A particle in a convex octagon

The vertices are A(0, 0), B(5, 0), C(9, 2), D(9, 4), E(3, 5), F(2, 5), G(1, 4) and H(0, 2). Bound the lowest eigenvalue λ of the continuum −∇² with hard walls.

Bounds are rounded outwards (lower ones down, upper ones up), and mean energies are rounded up. Gaps and errors come from the printed bounds.

Each side has a linear function d that vanishes on it, and a point's distance from it is d/|∇d|.

side | function | length | value at (7/2, 5/2) | length/distance
AB | d₁ = y | 5 | 5/2 | 2
BC | d₂ = 2y + 5 − x | 2√5 | 13/2 | 20/13
CD | d₃ = 9 − x | 2 | 11/2 | 4/11
DE | d₄ = 33 − x − 6y | √37 | 29/2 | 74/29
EF | d₅ = 5 − y | 1 | 5/2 | 2/5
FG | d₆ = x + 3 − y | √2 | 4 | 1/2
GH | d₇ = 2x + 2 − y | √5 | 13/2 | 10/13
HA | d₈ = x | 2 | 7/2 | 4/7

The area is S = 35.5, the perimeter P = 24.205, and the last column adds up to Q = 8.6945. As 13d₁ + 2d₄ + d₇ = 68, the inradius is R ≤ 68/(13 + 2√37 + √5) ≤ 2.482. With j = 2.4048255… the first zero of J₀, the classical inequalities for convex regions give:

name | inequality | bound
Hersch | λ ≥ (π/2R)² | 0.4005
Makai | λ ≥ (πP/4S)² | 0.2867
Faber–Krahn | λ ≥ πj²/S | 0.5117
Pólya–Szegő | λ ≤ j²Q/2S | 0.7082
Pólya | λ ≤ (πP/2S)² | 1.148

Next, |∇ψ|² = (∂yψ)² + (∂xψ)². The longest chords in these directions are 5×(0, 1) (between F and (2, 0)) and 9×(1, 0) (between H and C). On a chord t×v, the squared derivative along v costs at least π²/t², so λ ≥ π²(1/25 + 1/81) ≥ 0.5166.

Barta's bound is the infimum of −∇²φ/φ for a positive φ. With φ = d₁^0.8 d₂^0.2 d₃^0.9 d₄^0.8 d₅^0.2 d₆^0.2 d₇^0.1 d₈^0.9 that ratio is

0.16/d₁² + 0.8/d₂² + 0.09/d₃² + 5.92/d₄² + 0.16/d₅² + 0.32/d₆² + 0.45/d₇² + 0.09/d₈² − 0.64/(d₁d₂) + 7.68/(d₁d₄) + 0.32/(d₁d₅) + 0.32/(d₁d₆) + 0.16/(d₁d₇) − 0.36/(d₂d₃) + 3.52/(d₂d₄) + 0.16/(d₂d₅) + 0.24/(d₂d₆) + 0.16/(d₂d₇) + 0.36/(d₂d₈) − 1.44/(d₃d₄) + 0.36/(d₃d₆) + 0.36/(d₃d₇) + 1.62/(d₃d₈) − 1.92/(d₄d₅) − 1.6/(d₄d₆) − 0.64/(d₄d₇) + 1.44/(d₄d₈) − 0.08/(d₅d₆) − 0.04/(d₅d₇) − 0.12/(d₆d₇) − 0.36/(d₆d₈) − 0.36/(d₇d₈).

Exact Bernstein coefficients on 18 triangles show it to be at least 0.444. At (3.4, 2.7), where d = (2.7, 7, 5.6, 13.4, 2.3, 3.7, 6.1, 3.4), it is 0.4452. This bound is below Faber–Krahn's.

Crouzeix–Raviart elements prove λ₂ ≥ 1.16, so Temple's bound is mean − variance/(1.16 − mean). The trial states are d₁d₂d₃d₄d₅d₆d₇d₈ times a polynomial. The mean energy and variance below belong to the polynomial that is best for Temple, and Rayleigh's upper bound has its own.

degree | terms | mean | variance | Temple | Rayleigh | gap/Rayleigh | time
0 | 1 | 0.8370 | 0.509 | no bound | 0.8370 | – | 7 ms
1 | 3 | 0.7753 | 0.461 | no bound | 0.7681 | – | 9 ms
2 | 6 | 0.7142 | 0.343 | no bound | 0.6985 | – | 10 ms
4 | 15 | 0.7071 | 0.2732 | 0.1038 | 0.6612 | 84% | 20 ms
6 | 28 | 0.7332 | 0.2124 | 0.2355 | 0.6471 | 64% | 30 ms
8 | 45 | 0.7600 | 0.17226 | 0.3293 | 0.6411 | 49% | 50 ms

Lehmann–Goerisch with 981 quintic finite-element functions gives 0.6356585 ≤ λ ≤ 0.6356594. Measured from the latter, Temple's error at degree 8 is about 56 times Rayleigh's. At E, with 170.5°, ψ grows as r^1.06, but these polynomials as r².